# A lower bound from separate bonds, with squares for the couplings between them: one C–H σ bond and one Ge–C σ bond of methylgermane

Methylgermane (CH₆Ge, SMILES C[GeH3]). Bond lengths in Å: C–Ge 1.96; C–H3 1.09. We keep 4 electrons in 4 atom-centred combinations of RHF/def2-SVP orbitals, and freeze the other 40. They are 1 = sp(C→H3), 2 = s(H3), 3 = sp(C→Ge), 4 = sp(Ge→C). Only the Coulomb integrals (pp|qq) and the larger exchange integrals (pq|pq) are kept, and the mean field of the others is included in h.

H = Σ h_pq E_pq + ½ Σ (pq|rs) (E_pq E_rs − δ_qr E_ps), where E_pq = a†_p↑ a_q↑ + a†_p↓ a_q↓. It is defined by these rounded integrals, in units of 5 millihartree, with h_pq = h_qp and (pq|rs) = (qp|rs) = (rs|pq). Any others are zero.
h11 = −378, h22 = −293, h33 = −379, h44 = −233, h12 = −79, h13 = −13, h14 = −7, h23 = −7, h24 = −14, h34 = −55
(11|11) = 156, (11|22) = 99, (11|33) = 121, (11|44) = 60, (22|22) = 160, (22|33) = 72, (22|44) = 45, (33|33) = 144, (33|44) = 74, (44|44) = 88
(13|13) = 12

Proved bounds are rounded outwards, the gaps between them come from the printed numbers, and a number after “at most” is rounded up. Means, estimates and other approximate numbers below are rounded one at a time, so a list of them can miss its exact total in the last digit, and one that shows as zero may just be small. The bounds and gains that are used to compare choices come from unrounded coefficients, so a proof with rounded ones can differ from them. Choices that are combined are tuned again together, so their gains do not simply add.

The aim is to bound the lowest energy E of 4 electrons from below, while solving nothing larger than two orbitals. Write E12 for E_pq with p = 1 and q = 2, n1 = E11, T12 = E12 + E21, d1 = n1 (n1 − 1)/2 for double occupation, and |X|² = X†X.

An exchange integral K = (pq|pq) contributes −½ K n_p n_q − 2K S_p·S_q + K P_pq to H, where S_p is the spin in orbital p and P_pq = (E_pq² + E_qp²)/2 moves a pair. Between fragments, count its first term as part of the Coulomb repulsion.

## Choosing the fragments

Keep together pairs of orbitals that form bonds in the Hartree–Fock state, and give each fragment the number of electrons that it has there, rounded:
A: orbitals 1 and 2, joined by h12 = −79, with two electrons
B: orbitals 3 and 4, joined by h34 = −55, with two electrons
Solving each bond in the mean field of the rest gives occupations near m = (1.1, 0.9, 1.2, 0.8). The potential that these put on each orbital from the other fragments is (186, 122.4, 191.3, 106.5). Measure each fragment's excess of electrons Q, and each bond's dipole D, from them:
QA = n1 + n2 − 2, QB = n3 + n4 − 2
DA = (n1 − n2)/2 − 0.1, DB = (n3 − n4)/2 − 0.2

Then, with the mean field's double counting as the constant,
H = −314.76 + HA + HB + W − 13 T13 − 7 T14 − 7 T23 − 14 T24 − 24 S1·S3 + 12 P13
HA = −192 n1 − 170.6 n2 + 156 d1 + 160 d2 + 99 n1 n2 − 79 T12
HB = −187.7 n3 − 126.5 n4 + 144 d3 + 88 d4 + 74 n3 n4 − 55 T34
W = 73 QA QB + 41 QA DB + 29 QB DA + 28 DA DB

## A trial state

Each bond's lowest singlet comes from a 3 × 3 matrix. With the electrons created in the order of their orbitals, up before down, the fragments' states are close to
φA = 47|20⟩ + 50|↑↓⟩ − 50|↓↑⟩ + 37|02⟩, with ⟨HA⟩ ≈ −396.00 and ⟨DA²⟩ ≈ 0.41
φB = 50|20⟩ + 47|↑↓⟩ − 47|↓↑⟩ + 30|02⟩, with ⟨HB⟩ ≈ −334.54 and ⟨DB²⟩ ≈ 0.39
From the unrounded means, their product Φ has an energy of about −1045.30. Mixing in a little of what the couplings do to it, in amounts that are tuned numerically with the whole of H, gives
ψ = (1 − 0.08 DA DB + 0.02 E13 + 0.02 E23 + 0.02 E24 + 0.02 E41 + 0.02 E42) Φ
and summing exactly over its determinants shows that E ≤ −1045.76.

## A first bound

Each T lies between −2 and 2, so the hops between fragments contribute at least −82. Each P_pq − 2 S_p·S_q is at least −1, as its two parts act on different occupations, so the exchange contributes at least −12. W has only cross terms, and since 2xy ≥ −x² − y², it becomes a sum of squares once enough of each Q² and D² is added. What is added is subtracted from that fragment's Hamiltonian. The amounts are tuned numerically. A Q² costs nothing so long as the fragment still prefers its own number of electrons, but a D² costs its mean value, so the tuning keeps those small.

Completing squares exactly, with the last Q eliminated, confirms that
W + 93.2 QA² + 67 QB² + 20 DA² + 22.1 DB² ≥ 0.
Subtract from each fragment's Hamiltonian all the terms that were added for it to complete squares, and also μQ, with μ = −14, which changes nothing as the Q add up to zero. Its lowest levels with each number of electrons, rounded down, are then these.

| fragment | 0 | 1 | 2 | 3 | 4 |
| --- | --- | --- | --- | --- | --- |
| A | −401.00 | −373.18 | −404.43 | −352.03 | −358.20 |
| B | −296.89 | −305.43 | −343.82 | −321.74 | −341.29 |

Adding the lowest of each gives E ≥ −314.76 − 82 − 12 − 404.43 − 343.82 = −1157.01.

The lower bound is at most 111.25 below the upper bound. Evaluating each nonnegative part in ψ shows where that slack lies.

| part | slack |
| --- | --- |
| the bound on the hops | 81.73 |
| the bound on the exchange | 12.01 |
| the quadratic form | 16.25 |
| fragment A, above its lowest level | 0.50 |
| fragment B, above its lowest level | 0.75 |
| rounding of the total and of the rows above | 0.01 |

## What to improve

The couplings lower the energy from Φ to ψ by only about 0.46, as they act at second order, while this bound pays for them at first order. The cure is to use squares whose large part gives zero on Φ.

For the hops, it may help to use each bond's bonding and antibonding orbitals, which are nearly full and nearly empty unless the bond is stretched. Name them after the bond, with a star for antibonding. Before normalizing, simple ones are
A = (1, 1) and A* = (1, −1) on orbitals 1 and 2, with ⟨nA*⟩ ≈ 0.02 in φA
B = (4, 3) and B* = (3, −4) on orbitals 3 and 4, with ⟨nB*⟩ ≈ 0.02 in φB
Between the normalized orbitals, the hops are
−(143/√50) T(A, B) + (24/√50) T(A, B*) − (3/√50) T(A*, B) − (46/√50) T(A*, B*)

With the best coefficients, better squares would gain this much (computed, not proved).

| better squares for | gain |
| --- | --- |
| the hops as they stand | 33.01 |
| the hops in terms of bonding and antibonding orbitals | 78.57 |
| the exchange | 9.31 |
| the dipoles | 16.86 |

Combined with the exchange and the dipoles, the two ways of treating the hops would gain about 66.12 and 106.25 in all, when tuned together. Treat the hops in terms of bonding and antibonding orbitals, the exchange and the dipoles.

Besides rounding, two things can make a proof fall short: its tuning leaves safety margins, and it doesn't split a coupling between two fragments if either unrounded part would be under a fifth of it.

## Squares for the hops that Pauli's principle blocks

A hop τ T between two nearly full orbitals p and q can hardly act. Summing over spin, |α a_p† − τ a_q†|²/α = τ T_pq + α (2 − n_p) + (τ²/α)(2 − n_q), in which both new terms nearly vanish on Φ. Between two nearly empty orbitals, use |α a_p + τ a_q|²/α in the same way. With α tuned, and rounding up,
−(143/√50) T(A, B) + 18.43(2 − nA) + 22.2(2 − nB) ≥ 0
−(46/√50) T(A*, B*) + 7.32 nA* + 5.79 nB* ≥ 0

## Squares for the charge transfer

Let [Q > 0] and [Q < 0] project on too many and too few electrons in the fragment of orbital p. Removing an electron from p either starts from Q > 0 or ends at Q < 0, so, summing over spin,
|α a_p [Q > 0] + τ a_q|²/α + |α′ a_p† [Q < 0] − τ a_q†|²/α′ = τ T_pq + α n_p [Q > 0] + (τ²/α) n_q + α′ (2 − n_p) [Q < 0] + (τ²/α′)(2 − n_q).
The terms with α and α′ act only on ionized fragments, whose levels have room to come down. A hop's coefficient can be split into a part τ for each of its ends, to use the room in both fragments. With tuned values, and rounding up,
(6/√50) T(A, B*) + 3.4 nA [QA > 0] + 0.22 nB* + 7.9(2 − nA) [QA < 0] + 0.1(2 − nB*) ≥ 0
(18/√50) T(A, B*) + 24 nB* [QB > 0] + 0.27 nA + 11(2 − nB*) [QB < 0] + 0.59(2 − nA) ≥ 0
−(3/√50) T(A*, B) + 9.7 nA* [QA > 0] + 0.02 nB + 0.64(2 − nA*) [QA < 0] + 0.29(2 − nB) ≥ 0

## Squares for the exchange

The spin S_p of one orbital in a bond turns the bond's singlet into its triplet. So does the anti-Hermitian spin current S_pq − S_qp, where S_pq = ½ a_p† σ a_q with σ the Pauli matrices. A combination Y of the two annihilates the singlet if, apart from its sign, the current's coefficient is the covalent amplitude divided by the sum of the ionic ones. Rounding that gives
Y1 = S1 − 0.6(S12 − S21)

For a spin S_r in another fragment, summing over components, |α Y_p + ½ τ S_r|²/α = τ S_p·S_r + α |Y_p|² + (τ²/4α) S_r², and α can grow until an excited level of p's fragment comes down to its ground state. With tuned values, and rounding up,
−24 S1·S3 + 61|Y1|² + 2.37 S3² ≥ 0

Removing a pair from orbital p, with b_p = a_p↓ a_p↑, either starts from Q > 0 in its fragment or ends at Q < −1. With brackets for the projectors on these, and e_p = 1 − n_p + d_p for an empty orbital, the squares |α b_p [Q > 0] + τ b_q|²/α + |α′ b_p† [Q < −1] + τ b_q†|²/α′ give, after rounding up,
9 P13 + 85 d1 [QA > 0] + 0.96 d3 + 77 e1 [QA < −1] + 1.06 e3 ≥ 0
3 P13 + 23 d3 [QB > 0] + 0.4 d1 + 30 e3 [QB < −1] + 0.3 e1 ≥ 0

## Squares for the dispersion

Give half of each product of two dipoles to each of its bonds. The terms of W with a dipole are then Σ D V, where the fields are
VA = 29 QB + 14 DB
VB = 41 QA + 14 DA
D doesn't vanish on a bond's state φ, but the anti-Hermitian current E_pq − E_qp excites φ in nearly the same way. So R = D + y (E_pq − E_qp) nearly annihilates it, when y minimizes the length of Rφ:
RA = DA − 0.42(E12 − E21), with ⟨|RA|²⟩ ≈ 0.000 in φA
RB = DB − 0.41(E34 − E43), with ⟨|RB|²⟩ ≈ 0.001 in φB
The current drops out of the cross term of the square w |R + V/2w|² = w |R|² + D V + V²/4w, because it commutes with V. That replaces D V by −V²/4w, a polarization energy, and subtracts w |R|² from the bond's Hamiltonian. So w can grow until that brings one of the bond's other levels down to φ. Tuning all the coefficients together gives w = 54.8 for A and w = 55 for B. What is left of W is its terms with two Q, which we call W′.

## The improved bound

Completing squares exactly, with the last Q eliminated, confirms that
W′ − VA²/219.2 − VB²/220 + 54.3 QA² + 47.4 QB² + 1.6 DA² + 1.4 DB² ≥ 0.
Subtract from each fragment's Hamiltonian all the terms that were added for it to complete squares, and also μQ, with μ = −22, which changes nothing as the Q add up to zero. Its lowest levels with each number of electrons, rounded down, are then these.

| fragment | 0 | 1 | 2 | 3 | 4 |
| --- | --- | --- | --- | --- | --- |
| A | −394.19 | −396.78 | −398.22 | −396.71 | −313.75 |
| B | −334.10 | −336.57 | −337.76 | −336.33 | −332.28 |

Adding the lowest of each gives E ≥ −314.76 − 398.22 − 337.76 = −1050.74.

The lower bound is at most 4.98 below the upper bound. Evaluating each nonnegative part in ψ shows where that slack lies.

| part | slack |
| --- | --- |
| the squares for T(A, B) | 0.87 |
| the squares for T(A, B*) | 0.49 |
| the squares for T(A*, B) | 0.07 |
| the squares for T(A*, B*) | 0.30 |
| the squares for S1·S3 | 1.03 |
| the squares for P13 | 0.60 |
| the square with RA | 0.11 |
| the square with RB | 0.20 |
| the quadratic form | 0.51 |
| fragment A, above its lowest level | 0.41 |
| fragment B, above its lowest level | 0.39 |

## Result

So −1050.74 ≤ E ≤ −1045.76 is proved for this Hamiltonian. The window is 4.98 wide (about 25 millihartree). Diagonalizing in floating point gives E ≈ −1045.99, which isn't part of the proof.

# The same method for one C–H σ bond and one Ge–C σ bond of methylgermane with its C–Ge bond stretched to 2.30 Å

Methylgermane (CH₆Ge, SMILES C[GeH3]), with its C–Ge bond stretched from 1.96 to 2.30 Å. Bond lengths in Å: C–H3 1.09. We keep 4 electrons in 4 atom-centred combinations of RHF/def2-SVP orbitals, and freeze the other 40. They are 1 = sp(C→H3), 2 = s(H3), 3 = sp(C→Ge), 4 = sp(Ge→C). Only the Coulomb integrals (pp|qq) and the larger exchange integrals (pq|pq) are kept, and the mean field of the others is included in h.

H = Σ h_pq E_pq + ½ Σ (pq|rs) (E_pq E_rs − δ_qr E_ps), where E_pq = a†_p↑ a_q↑ + a†_p↓ a_q↓. It is defined by these rounded integrals, in units of 5 millihartree, with h_pq = h_qp and (pq|rs) = (qp|rs) = (rs|pq). Any others are zero.
h11 = −366, h22 = −288, h33 = −355, h44 = −222, h12 = −79, h13 = −12, h14 = −5, h23 = −5, h24 = −10, h34 = −37
(11|11) = 158, (11|22) = 99, (11|33) = 118, (11|44) = 54, (22|22) = 160, (22|33) = 72, (22|44) = 42, (33|33) = 135, (33|44) = 66, (44|44) = 87
(13|13) = 11

The aim is to bound the lowest energy E of 4 electrons from below, while solving nothing larger than two orbitals.

## Choosing the fragments

Keep together pairs of orbitals that form bonds in the Hartree–Fock state, and give each fragment the number of electrons that it has there, rounded:
A: orbitals 1 and 2, joined by h12 = −79, with two electrons
B: orbitals 3 and 4, joined by h34 = −37, with two electrons
Solving each bond in the mean field of the rest gives occupations near m = (1.1, 0.9, 1.1, 0.9). The potential that these put on each orbital from the other fragments is (172.35, 117, 188.55, 97.2). Measure each fragment's excess of electrons Q, and each bond's dipole D, from them:
QA = n1 + n2 − 2, QB = n3 + n4 − 2
DA = (n1 − n2)/2 − 0.1, DB = (n3 − n4)/2 − 0.1

Then, with the mean field's double counting as the constant,
H = −294.885 + HA + HB + W − 12 T13 − 5 T14 − 5 T23 − 10 T24 − 22 S1·S3 + 11 P13
HA = −193.65 n1 − 171 n2 + 158 d1 + 160 d2 + 99 n1 n2 − 79 T12
HB = −166.45 n3 − 124.8 n4 + 135 d3 + 87 d4 + 66 n3 n4 − 37 T34
W = 70.125 QA QB + 44.25 QA DB + 26.25 QB DA + 28.5 DA DB

## A trial state

Each bond's lowest singlet comes from a 3 × 3 matrix. With the electrons created in the order of their orbitals, up before down, the fragments' states are close to
φA = 47|20⟩ + 50|↑↓⟩ − 50|↓↑⟩ + 37|02⟩, with ⟨HA⟩ ≈ −397.66 and ⟨DA²⟩ ≈ 0.41
φB = 44|20⟩ + 50|↑↓⟩ − 50|↓↑⟩ + 31|02⟩, with ⟨HB⟩ ≈ −281.20 and ⟨DB²⟩ ≈ 0.35
From the unrounded means, their product Φ has an energy of about −973.75. Mixing in a little of what the couplings do to it, in amounts that are tuned numerically with the whole of H, gives
ψ = (1 − 0.09 DA DB + 0.02 E13 + 0.02 E24 + 0.03 E31 + 0.02 E32 + 0.02 E41 + 0.03 E42) Φ
and summing exactly over its determinants shows that E ≤ −974.19.

## A first bound

Each T lies between −2 and 2, so the hops between fragments contribute at least −64. Each P_pq − 2 S_p·S_q is at least −1, as its two parts act on different occupations, so the exchange contributes at least −11.

Completing squares exactly, with the last Q eliminated, confirms that
W + 93.5 QA² + 54.9 QB² + 20.1 DA² + 24.4 DB² ≥ 0.
Subtract from each fragment's Hamiltonian all the terms that were added for it to complete squares, and also μQ, with μ = −14, which changes nothing as the Q add up to zero. Its lowest levels with each number of electrons, rounded down, are then these.

| fragment | 0 | 1 | 2 | 3 | 4 |
| --- | --- | --- | --- | --- | --- |
| A | −402.21 | −374.60 | −406.10 | −354.38 | −361.51 |
| B | −247.85 | −262.19 | −290.74 | −278.55 | −288.35 |

Adding the lowest of each gives E ≥ −294.885 − 64 − 11 − 406.1 − 290.74 = −1066.725.

The lower bound is at most 92.54 below the upper bound.

| part | slack |
| --- | --- |
| the bound on the hops | 63.92 |
| the bound on the exchange | 11.00 |
| the quadratic form | 16.09 |
| fragment A, above its lowest level | 0.46 |
| fragment B, above its lowest level | 1.05 |
| rounding of the total and of the rows above | 0.02 |

## What to improve

The couplings lower the energy from Φ to ψ by only about 0.44, as they act at second order, while this bound pays for them at first order.

For the hops, it may help to use each bond's bonding and antibonding orbitals, which are nearly full and nearly empty unless the bond is stretched. Before normalizing, simple ones are
A = (1, 1) and A* = (1, −1) on orbitals 1 and 2, with ⟨nA*⟩ ≈ 0.02 in φA
B = (1, 1) and B* = (1, −1) on orbitals 3 and 4, with ⟨nB*⟩ ≈ 0.05 in φB
Between the normalized orbitals, the hops are
−16 T(A, B) − T(A, B*) − T(A*, B) − 6 T(A*, B*)

With the best coefficients, better squares would gain this much (computed, not proved).

| better squares for | gain |
| --- | --- |
| the hops as they stand | 27.08 |
| the hops in terms of bonding and antibonding orbitals | 61.67 |
| the exchange | 8.44 |
| the dipoles | 16.73 |

Combined with the exchange and the dipoles, the two ways of treating the hops would gain about 57.84 and 87.10 in all, when tuned together. Treat the hops in terms of bonding and antibonding orbitals, the exchange and the dipoles.

## Squares for the hops that Pauli's principle blocks

With α tuned, and rounding up,
−16 T(A, B) + 20(2 − nA) + 12.8(2 − nB) ≥ 0
−6 T(A*, B*) + 8.48 nA* + 4.25 nB* ≥ 0

## Squares for the charge transfer

With tuned values, and rounding up,
−T(A, B*) + 12 nB* [QB > 0] + 0.09 nA + 7(2 − nB*) [QB < 0] + 0.15(2 − nA) ≥ 0
−T(A*, B) + 17 nA* [QA > 0] + 0.06 nB + 2.1(2 − nA*) [QA < 0] + 0.48(2 − nB) ≥ 0

## Squares for the exchange

The spin S_p of one orbital in a bond turns the bond's singlet into its triplet. So does the anti-Hermitian spin current S_pq − S_qp, where S_pq = ½ a_p† σ a_q with σ the Pauli matrices. A combination Y of the two annihilates the singlet if, apart from its sign, the current's coefficient is the covalent amplitude divided by the sum of the ionic ones. Rounding that gives
Y1 = S1 − 0.6(S12 − S21)

With tuned values, and rounding up,
−22 S1·S3 + 59|Y1|² + 2.06 S3² ≥ 0

Removing a pair from orbital p, with b_p = a_p↓ a_p↑, either starts from Q > 0 in its fragment or ends at Q < −1. With brackets for the projectors on these, and e_p = 1 − n_p + d_p for an empty orbital, the squares |α b_p [Q > 0] + τ b_q|²/α + |α′ b_p† [Q < −1] + τ b_q†|²/α′ give
8 P13 + 62 d1 [QA > 0] + 1.04 d3 + 49 e1 [QA < −1] + 1.31 e3 ≥ 0
3 P13 + 18 d3 [QB > 0] + 0.5 d1 + 37 e3 [QB < −1] + 0.25 e1 ≥ 0

## Squares for the dispersion

The terms of W with a dipole are then Σ D V, where the fields are
VA = 26.25 QB + 14.25 DB
VB = 44.25 QA + 14.25 DA
D doesn't vanish on a bond's state φ, but the anti-Hermitian current E_pq − E_qp excites φ in nearly the same way. So R = D + y (E_pq − E_qp) nearly annihilates it, when y minimizes the length of Rφ:
RA = DA − 0.42(E12 − E21), with ⟨|RA|²⟩ ≈ 0.000 in φA
RB = DB − 0.37(E34 − E43), with ⟨|RB|²⟩ ≈ 0.002 in φB
Tuning all the coefficients together gives w = 51.3 for A and w = 38.2 for B.

## The improved bound

Completing squares exactly, with the last Q eliminated, confirms that
W′ − VA²/205.2 − VB²/152.8 + 66.8 QA² + 41.7 QB² + 2.5 DA² + 1.6 DB² ≥ 0.
Subtract from each fragment's Hamiltonian all the terms that were added for it to complete squares, and also μQ, with μ = −17, which changes nothing as the Q add up to zero. Its lowest levels with each number of electrons, rounded down, are then these.

| fragment | 0 | 1 | 2 | 3 | 4 |
| --- | --- | --- | --- | --- | --- |
| A | −395.49 | −398.08 | −400.00 | −398.56 | −362.68 |
| B | −280.07 | −278.38 | −284.79 | −283.84 | −281.36 |

Adding the lowest of each gives E ≥ −294.885 − 400 − 284.79 = −979.675.

The lower bound is at most 5.49 below the upper bound.

| part | slack |
| --- | --- |
| the squares for T(A, B) | 1.01 |
| the squares for T(A, B*) | 0.19 |
| the squares for T(A*, B) | 0.14 |
| the squares for T(A*, B*) | 0.40 |
| the squares for S1·S3 | 0.98 |
| the squares for P13 | 0.59 |
| the square with RA | 0.10 |
| the square with RB | 0.32 |
| the quadratic form | 0.70 |
| fragment A, above its lowest level | 0.45 |
| fragment B, above its lowest level | 0.59 |
| rounding of the total and of the rows above | 0.02 |

## Result

So, rounding outwards, −979.68 ≤ E ≤ −974.19 is proved for this Hamiltonian. The window is 5.49 wide (about 27 millihartree). Diagonalizing in floating point gives E ≈ −974.42, which isn't part of the proof.

# The same method for one C–H σ bond and one Ge–C σ bond of methylgermane with its C–Ge bond stretched to 3.30 Å

Methylgermane (CH₆Ge, SMILES C[GeH3]), with its C–Ge bond stretched from 1.96 to 3.30 Å. Bond lengths in Å: C–H3 1.09. We keep 4 electrons in 4 atom-centred combinations of RHF/def2-SVP orbitals, and freeze the other 40. They are 1 = sp(C→H3), 2 = s(H3), 3 = sp(C→Ge), 4 = sp(Ge→C). Only the Coulomb integrals (pp|qq) and the larger exchange integrals (pq|pq) are kept, and the mean field of the others is included in h.

H = Σ h_pq E_pq + ½ Σ (pq|rs) (E_pq E_rs − δ_qr E_ps), where E_pq = a†_p↑ a_q↑ + a†_p↓ a_q↓. It is defined by these rounded integrals, in units of 5 millihartree, with h_pq = h_qp and (pq|rs) = (qp|rs) = (rs|pq). Any others are zero.
h11 = −345, h22 = −276, h33 = −313, h44 = −184, h12 = −79, h13 = −9, h14 = −1, h23 = 2, h24 = −4, h34 = −14
(11|11) = 160, (11|22) = 100, (11|33) = 112, (11|44) = 40, (22|22) = 160, (22|33) = 70, (22|44) = 33, (33|33) = 116, (33|44) = 47, (44|44) = 79
(13|13) = 11

The aim is to bound the lowest energy E of 4 electrons from below, while solving nothing larger than two orbitals.

## Choosing the fragments

Keep together pairs of orbitals that form bonds in the Hartree–Fock state, and give each fragment the number of electrons that it has there, rounded:
A: orbitals 1 and 2, joined by h12 = −79, with two electrons
B: orbitals 3 and 4, joined by h34 = −14, with two electrons
Solving each bond in the mean field of the rest gives occupations near m = (1.1, 0.9, 1, 1). The potential that these put on each orbital from the other fragments is (146.5, 103, 180.15, 73.7). Measure each fragment's excess of electrons Q, and each bond's dipole D, from them:
QA = n1 + n2 − 2, QB = n3 + n4 − 2
DA = (n1 − n2)/2 − 0.1, DB = (n3 − n4)/2

Then, with the mean field's double counting as the constant,
H = −253.85 + HA + HB + W − 9 T13 − T14 + 2 T23 − 4 T24 − 22 S1·S3 + 11 P13
HA = −198.5 n1 − 173 n2 + 160 d1 + 160 d2 + 100 n1 n2 − 79 T12
HB = −132.85 n3 − 110.3 n4 + 116 d3 + 79 d4 + 47 n3 n4 − 14 T34
W = 62.375 QA QB + 51.75 QA DB + 21.75 QB DA + 29.5 DA DB

## A trial state

Each bond's lowest singlet comes from a 3 × 3 matrix. With the electrons created in the order of their orbitals, up before down, the fragments' states are close to
φA = 47|20⟩ + 50|↑↓⟩ − 50|↓↑⟩ + 36|02⟩, with ⟨HA⟩ ≈ −403.70 and ⟨DA²⟩ ≈ 0.40
φB = 24|20⟩ + 50|↑↓⟩ − 50|↓↑⟩ + 21|02⟩, with ⟨HB⟩ ≈ −208.65 and ⟨DB²⟩ ≈ 0.17
From the unrounded means, their product Φ has an energy of about −866.19. Mixing in a little of what the couplings do to it, in amounts that are tuned numerically with the whole of H, gives
ψ = (1 − 0.09 DA DB + 0.05 E13 − 0.02 E23 + 0.04 E31 + 0.02 E42) Φ
and summing exactly over its determinants shows that E ≤ −866.76.

## A first bound

Each T lies between −2 and 2, so the hops between fragments contribute at least −32. Each P_pq − 2 S_p·S_q is at least −1, as its two parts act on different occupations, so the exchange contributes at least −11.

Completing squares exactly, with the last Q eliminated, confirms that
W + 92 QA² + 37.5 QB² + 18.7 DA² + 31.3 DB² ≥ 0.
Subtract from each fragment's Hamiltonian all the terms that were added for it to complete squares, and also μQ, with μ = −20, which changes nothing as the Q add up to zero. Its lowest levels with each number of electrons, rounded down, are then these.

| fragment | 0 | 1 | 2 | 3 | 4 |
| --- | --- | --- | --- | --- | --- |
| A | −408.19 | −382.36 | −411.53 | −353.86 | −351.19 |
| B | −190.00 | −204.88 | −216.30 | −214.31 | −213.30 |

Adding the lowest of each gives E ≥ −253.85 − 32 − 11 − 411.53 − 216.3 = −924.68.

The lower bound is at most 57.92 below the upper bound.

| part | slack |
| --- | --- |
| the bound on the hops | 31.28 |
| the bound on the exchange | 11.02 |
| the quadratic form | 12.58 |
| fragment A, above its lowest level | 0.58 |
| fragment B, above its lowest level | 2.45 |
| rounding of the total and of the rows above | 0.01 |

## What to improve

The couplings lower the energy from Φ to ψ by only about 0.57, as they act at second order, while this bound pays for them at first order.

For the hops, it may help to use each bond's bonding and antibonding orbitals, which are nearly full and nearly empty unless the bond is stretched. Before normalizing, simple ones are
A = (1, 1) and A* = (1, −1) on orbitals 1 and 2, with ⟨nA*⟩ ≈ 0.02 in φA
B = (1, 1) and B* = (1, −1) on orbitals 3 and 4, with ⟨nB*⟩ ≈ 0.25 in φB
Between the normalized orbitals, the hops are
−6 T(A, B) − T(A, B*) − 4 T(A*, B) − 7 T(A*, B*)

With the best coefficients, better squares would gain this much (computed, not proved).

| better squares for | gain |
| --- | --- |
| the hops as they stand | 17.51 |
| the hops in terms of bonding and antibonding orbitals | 28.39 |
| the exchange | 8.36 |
| the dipoles | 14.10 |

Combined with the exchange and the dipoles, the two ways of treating the hops would gain about 42.23 and 50.05 in all, when tuned together. Treat the hops in terms of bonding and antibonding orbitals, the exchange and the dipoles.

## Squares for the hops that Pauli's principle blocks

With α tuned, and rounding up,
−6 T(A, B) + 13(2 − nA) + 2.77(2 − nB) ≥ 0
−7 T(A*, B*) + 17 nA* + 2.89 nB* ≥ 0

Bond B doesn't fit that premise well: 2 − nB and nB* both have a mean of about 0.25 in Φ, so its terms don't nearly vanish, and its squares, though still valid, can leave more slack.

## Squares for the charge transfer

With tuned values, and rounding up,
−0.5 T(A, B*) + 1.8 nA [QA > 0] + 0.14 nB* + 2.7(2 − nA) [QA < 0] + 0.1(2 − nB*) ≥ 0
−0.5 T(A, B*) + 2.7 nB* [QB > 0] + 0.1 nA + 0.93(2 − nB*) [QB < 0] + 0.27(2 − nA) ≥ 0
−2 T(A*, B) + 17 nA* [QA > 0] + 0.24 nB + 4.9(2 − nA*) [QA < 0] + 0.82(2 − nB) ≥ 0
−2 T(A*, B) + 2 nB [QB > 0] + 2 nA* + 14(2 − nB) [QB < 0] + 0.29(2 − nA*) ≥ 0

## Squares for the exchange

The spin S_p of one orbital in a bond turns the bond's singlet into its triplet. So does the anti-Hermitian spin current S_pq − S_qp, where S_pq = ½ a_p† σ a_q with σ the Pauli matrices. A combination Y of the two annihilates the singlet if, apart from its sign, the current's coefficient is the covalent amplitude divided by the sum of the ionic ones. Rounding that gives
Y1 = S1 − 0.6(S12 − S21)

With tuned values, and rounding up,
−22 S1·S3 + 50|Y1|² + 2.42 S3² ≥ 0

Removing a pair from orbital p, with b_p = a_p↓ a_p↑, either starts from Q > 0 in its fragment or ends at Q < −1. With brackets for the projectors on these, and e_p = 1 − n_p + d_p for an empty orbital, the squares |α b_p [Q > 0] + τ b_q|²/α + |α′ b_p† [Q < −1] + τ b_q†|²/α′ give
11 P13 + 32.2 d1 [QA > 0] + 3.76 d3 + 30.2 e1 [QA < −1] + 4.01 e3 ≥ 0

## Squares for the dispersion

The terms of W with a dipole are then Σ D V, where the fields are
VA = 21.75 QB + 14.75 DB
VB = 51.75 QA + 14.75 DA
D doesn't vanish on a bond's state φ, but the anti-Hermitian current E_pq − E_qp excites φ in nearly the same way. So R = D + y (E_pq − E_qp) nearly annihilates it, when y minimizes the length of Rφ:
RA = DA − 0.41(E12 − E21), with ⟨|RA|²⟩ ≈ 0.000 in φA
RB = DB − 0.22(E34 − E43), with ⟨|RB|²⟩ ≈ 0.001 in φB
Tuning all the coefficients together gives w = 51.3 for A and w = 40.6 for B.

## The improved bound

Completing squares exactly, with the last Q eliminated, confirms that
W′ − VA²/205.2 − VB²/162.4 + 75 QA² + 19.3 QB² + 3.4 DA² + 2.2 DB² ≥ 0.
Subtract from each fragment's Hamiltonian all the terms that were added for it to complete squares, and also μQ, with μ = −15, which changes nothing as the Q add up to zero. Its lowest levels with each number of electrons, rounded down, are then these.

| fragment | 0 | 1 | 2 | 3 | 4 |
| --- | --- | --- | --- | --- | --- |
| A | −403.07 | −405.35 | −406.87 | −404.87 | −401.55 |
| B | −148.45 | −212.19 | −213.99 | −213.23 | −170.20 |

Adding the lowest of each gives E ≥ −253.85 − 406.87 − 213.99 = −874.71.

The lower bound is at most 7.95 below the upper bound.

| part | slack |
| --- | --- |
| the squares for T(A, B) | 0.98 |
| the squares for T(A, B*) | 0.39 |
| the squares for T(A*, B) | 0.85 |
| the squares for T(A*, B*) | 1.04 |
| the squares for S1·S3 | 1.53 |
| the squares for P13 | 0.72 |
| the square with RA | 0.08 |
| the square with RB | 0.44 |
| the quadratic form | 1.05 |
| fragment A, above its lowest level | 0.29 |
| fragment B, above its lowest level | 0.57 |
| rounding of the total and of the rows above | 0.01 |

## Result

So −874.71 ≤ E ≤ −866.76 is proved for this Hamiltonian. The window is 7.95 wide (about 40 millihartree). Diagonalizing in floating point gives E ≈ −867.07, which isn't part of the proof.